Bounds on the lowest ²Σu⁺ and ⁴Σu⁺ levels of BeH₂³⁺ (line, R = 2 bohr)

Three electrons move in the continuum around fixed nuclei: H(1), Be and H(2) lie on a line in that order, with spacing R, where R = 2. In atomic units Ĥ = h₁ + h₂ + h₃ + 1/r₁₂ + 1/r₁₃ + 1/r₂₃, with h = −∇²/2 − 1/r_H(1) − 4/r_Be − 1/r_H(2). Energies omit the nuclear repulsion, 2·4/2 + 1/4 = 4.25. The point group is D∞h, of whose rotations about the z axis only multiples of 45° are used to sort the states. In each of the sectors ²Σu⁺ (transforming like z) and ⁴Σu⁺, the levels are E₀ ≤ E₁ ≤ …, with each multiplet counted once. Enclose E₀.

Bounds are rounded outwards (lower ones and ρ down, upper ones up). Percentage gaps come from the printed numbers.

The simplest bound unites the centres. With the hydrogen-like g_A = −∇²/2 − 6/r_A, h = (1/6)g_H(1) + (2/3)g_Be + (1/6)g_H(2), so dropping the repulsion and filling each g's shells gives at least −40.5 for doublets (1s² 2s) and −27 for quartets (1s 2s 2p). The states of h below −0.88 are counted by the eigenvalues above 1 of its Birman–Schwinger kernel. Expanding that in 1950 Sturmians, with a bound on the rest, shows that eigenvalue number 31 is at most 0.956, so there are only 30: 6×σg + 4×σu + 4×πu + 2×πg + 2×δg + δu + φu. Gaussian orbitals |i⟩ approximate those, and 3×σu + 2×πu + 4×σg + πg + δg more allow for correlation. Bounds on their residuals prove h ≥ Σ eᵢ|i⟩⟨i| − 0.88(1 − P), where P projects on all 45. These are the main ones used below, with their radius about the centre of charge, their mean inverse distance from each kind of centre (which shows where they sit) and their e:

orbital | √⟨r²⟩ | ⟨1/r_H(1)⟩ | ⟨1/r_Be⟩ | e
1σg | 0.433 | 0.50 | 4.00 | −9.003
1σu | 1.45 | 0.64 | 0.93 | −3.200
2σg | 1.63 | 0.60 | 0.96 | −3.059
1πu | 1.30 | 0.46 | 1.04 | −2.917
3σg | 2.1 | 0.69 | 0.64 | −2.119
2σu | 2.4 | 0.68 | 0.68 | −1.931
1πg | 2.3 | 0.46 | 0.53 | −1.752
1δg | 2.4 | 0.37 | 0.52 | −1.593
4σg | 3.0 | 0.36 | 0.52 | −1.557
3σu | 3.2 | 0.45 | 0.37 | −1.288
4σu | 4.3 | 0.32 | 0.36 | −1.043

Without repulsion a configuration has its bare energy, the sum of its e. Bazley's projection restores part of the repulsion: by Cauchy–Schwarz, 1/r₁₂ is at least the operator that is (Q r₁₂ Q)⁻¹ on a set Q of orbital pairs and 0 elsewhere. One use of it is to split Ĥ into pairs, as half the sum of hᵢ + hⱼ + 2/rᵢⱼ. Each term is then above −10.771 (³Σu⁺) as a triplet and −13.819 (¹Σg⁺) as a singlet. That gives (3/4)(−10.771 − 13.819) ≥ −18.443 for doublets, which have on average 3/2 pairs of each kind, and (3/2)(−10.771) ≥ −16.157 for quartets, whose three pairs are all triplets. With the three projected repulsions kept together, a state with an electron outside P is only known to lie above the other two electrons' bound plus that electron's −0.88. That is a ceiling on the bounds, at −15.811 − 0.88 = −16.691 for doublets and −11.426 − 0.88 = −12.306 for quartets. With all pairs in Q, the sectors with the lowest bounds are:

sector | lowest configuration | bare | configurations | E₀ ≥
²Σu⁺ | (1σg)² 1σu | −9.003 − 9.003 − 3.200 = −21.206 | 1808 | −17.571
²Σg⁺ | (1σg)² 2σg | −9.003 − 9.003 − 3.059 = −21.065 | 1890 | −17.540
²Πu | (1σg)² 1πu | −9.003 − 9.003 − 2.917 = −20.923 | 2635 | −17.139
²Πg | (1σg)² 1πg | −9.003 − 9.003 − 1.752 = −19.758 | 2483 | ceiling
²Δg | (1σg)² 1δg | −9.003 − 9.003 − 1.593 = −19.599 | 1940 | ceiling
⁴Σu⁺ | 1σg 1σu 2σg | −9.003 − 3.200 − 3.059 = −15.262 | 794 | −13.418
⁴Πg | 1σg 1σu 1πu | −9.003 − 3.200 − 2.917 = −15.120 | 1201 | −12.984
⁴Πu | 1σg 2σg 1πu | −9.003 − 3.059 − 2.917 = −14.979 | 1228 | −12.983
⁴Σg⁻ | 1σg (1πu)² | −9.003 − 2.917 − 2.917 = −14.837 | 590 | −12.593
⁴Σg⁺ | 1σg 2σg 3σg | −9.003 − 3.059 − 2.119 = −14.181 | 780 | −12.566

The next bare energies in ²Σu⁺ are (1σg)² 2σu at −19.937, (1σg)² 3σu at −19.294 and (1σg)² 4σu at −19.049. The next bare energies in ⁴Σu⁺ are 1σg 1σu 3σg at −14.322, 1σg 2σg 2σu at −13.993 and 1σg 1σu 4σg at −13.760. With Q limited to pairs of the lowest orbitals (22 s in all), the ceiling and the first two levels' bounds are:

orbitals | ²Σu⁺ ceiling | E₀ ≥ | E₁ ≥ | ⁴Σu⁺ ceiling | E₀ ≥ | E₁ ≥
2 | −17.056 | −18.108 | −17.953 | −12.943 | −14.559 | −13.995
3 | −17.012 | −18.064 | −17.905 | −12.801 | −13.674 | −13.615
5 | −17.008 | −18.060 | −17.902 | −12.375 | −13.615 | −13.511
7 | −16.993 | −17.902 | −17.402 | −12.343 | −13.496 | −13.021
12 | −16.980 | −17.887 | −17.389 | −12.341 | −13.480 | −12.697
18 | −16.975 | −17.881 | −17.139 | −12.341 | −13.478 | −12.649
30 | −16.968 | −17.870 | ceiling | −12.335 | −13.469 | −12.643
36 | −16.914 | −17.809 | ceiling | −12.324 | −13.450 | −12.620
45 | −16.691 | −17.571 | ceiling | −12.306 | −13.418 | −12.592

For a normalized ψ of K symmetrized correlated Gaussians, λ = ⟨Ĥ⟩ is an upper bound and r = (Ĥ − λ)ψ is the residual. If λ < ρ ≤ E₁, then (Ĥ − E₀)(Ĥ − ρ) ≥ 0, which gives Temple's E₀ ≥ λ − ‖r‖²/(ρ − λ). Even with half its kinetic energy, h is certified to stay above −18.5. So with T the electrons' kinetic energy and any s > 0, Ĥ + c ≥ (T + s)/2 for c = 55.5 + s/2. Dividing the product by Ĥ + c discounts the residual's short wavelengths, and gives the weighted bound E₀ ≥ λ − μ(ρ + c)/(ρ − λ) for a certified μ ≥ 2⟨r|(T + s)⁻¹|r⟩. Both norms are rounded up far enough to cover the rounding of λ.

²Σu⁺ has ρ = −16.691, s = 20 and c = 65.5:

K | λ | ‖r‖² | μ | Temple's bound | weighted bound | seconds
4 | −17.229 | 82.5 | 0.254 | −170.6 | −40.273 | 0.2
8 | −17.352 | 60.6 | 0.0892 | −109.1 | −23.939 | 0.3
16 | −17.393 | 28.4 | 0.0258 | −57.9 | −19.187 | 0.9
32 | −17.404 | 15.5 | 0.00611 | −39.2 | −17.823 | 3.0
64 | −17.4073 | 7.92 | 0.00125 | −28.5 | −17.4925 | 12
128 | −17.4078 | 3.87 | 0.000208 | −22.81 | −17.4220 | 46
256 | −17.40796 | 2.47 | 3.61×10⁻⁵ | −20.86 | −17.41042 | 180

In the last row ρ − λ = 0.71696, so the weighted bound subtracts 3.61×10⁻⁵·48.809/0.71696 ≤ 0.00246.

⁴Σu⁺ has ρ = −12.592, s = 20 and c = 65.5:

K | λ | ‖r‖² | μ | Temple's bound | weighted bound | seconds
4 | −13.260 | 54.7 | 0.147 | −95.2 | −24.903 | 0.2
8 | −13.354 | 36.5 | 0.0615 | −61.3 | −17.625 | 0.4
16 | −13.390 | 16.1 | 0.0168 | −33.6 | −14.504 | 1
32 | −13.401 | 12.2 | 0.00537 | −28.5 | −13.753 | 3.4
64 | −13.4043 | 5.50 | 0.00130 | −20.18 | −13.4890 | 12
128 | −13.4049 | 3.78 | 0.000263 | −18.06 | −13.4221 | 47
256 | −13.40503 | 2.06 | 5.02×10⁻⁵ | −15.94 | −13.40830 | 180

In the last row ρ − λ = 0.81303, so the weighted bound subtracts 5.02×10⁻⁵·52.908/0.81303 ≤ 0.00327.

Here are the lower bounds together. In brackets is each one's gap to the best upper bound, relative to the ionization energy (the ion's ground energy, from a separate trial function, less this level's upper bound: −15.656 + 17.407 = 1.751 for ²Σu⁺) and the mean electron repulsion (1.655 for ⁴Σu⁺).

method | ²Σu⁺ | ⁴Σu⁺
united centres | −40.5 (1319%) | −27 (821%)
bare | −21.206 (217%) | −15.262 (112%)
pairs | −18.443 (59%) | −16.157 (166%)
Bazley, 45 orbitals | −17.571 (9.3%) | −13.418 (0.78%)
Temple | −20.86 (197%) | −15.94 (153%)
weighted | −17.41042 (0.14%) | −13.40830 (0.20%)
E₀ ∈ | [−17.41042, −17.40796] | [−13.40830, −13.40503]

⁴Σu⁺ − ²Σu⁺ is in [3.99966, 4.00539], and the first row whose bound on ⁴Σu⁺ proves that order is "bare". Adding 4.25 for the centres puts ²Σu⁺ above −13.161, at least 0.936 above separated ground-state Be²⁺ + H + H⁺ (at most −(4 − 5/16)² − 1/2 ≤ −14.097, by a screened 1s² trial function). With only ²Σg⁺ ≥ −17.540 from Bazley's projection, this does not prove ²Σu⁺ to be the lowest doublet. The lowest quartet is ⁴Σu⁺, as the same methods give ⁴Πg ≥ −12.984, ⁴Πu ≥ −12.983, ⁴Σg⁻ ≥ −12.593 and at least −12.566 in every other sector. The last trial functions have these means, which are not bounds (Σ runs over the electrons or their pairs, and equivalent centres are averaged):

state | kinetic energy | r₁₂ | Σ1/rᵢⱼ | Σ1/r_H(1) | Σ1/r_Be
²Σu⁺ | 14.547 | 1.51 | 3.382 | 1.726 | 7.971
⁴Σu⁺ | 10.436 | 2.25 | 1.655 | 1.868 | 5.440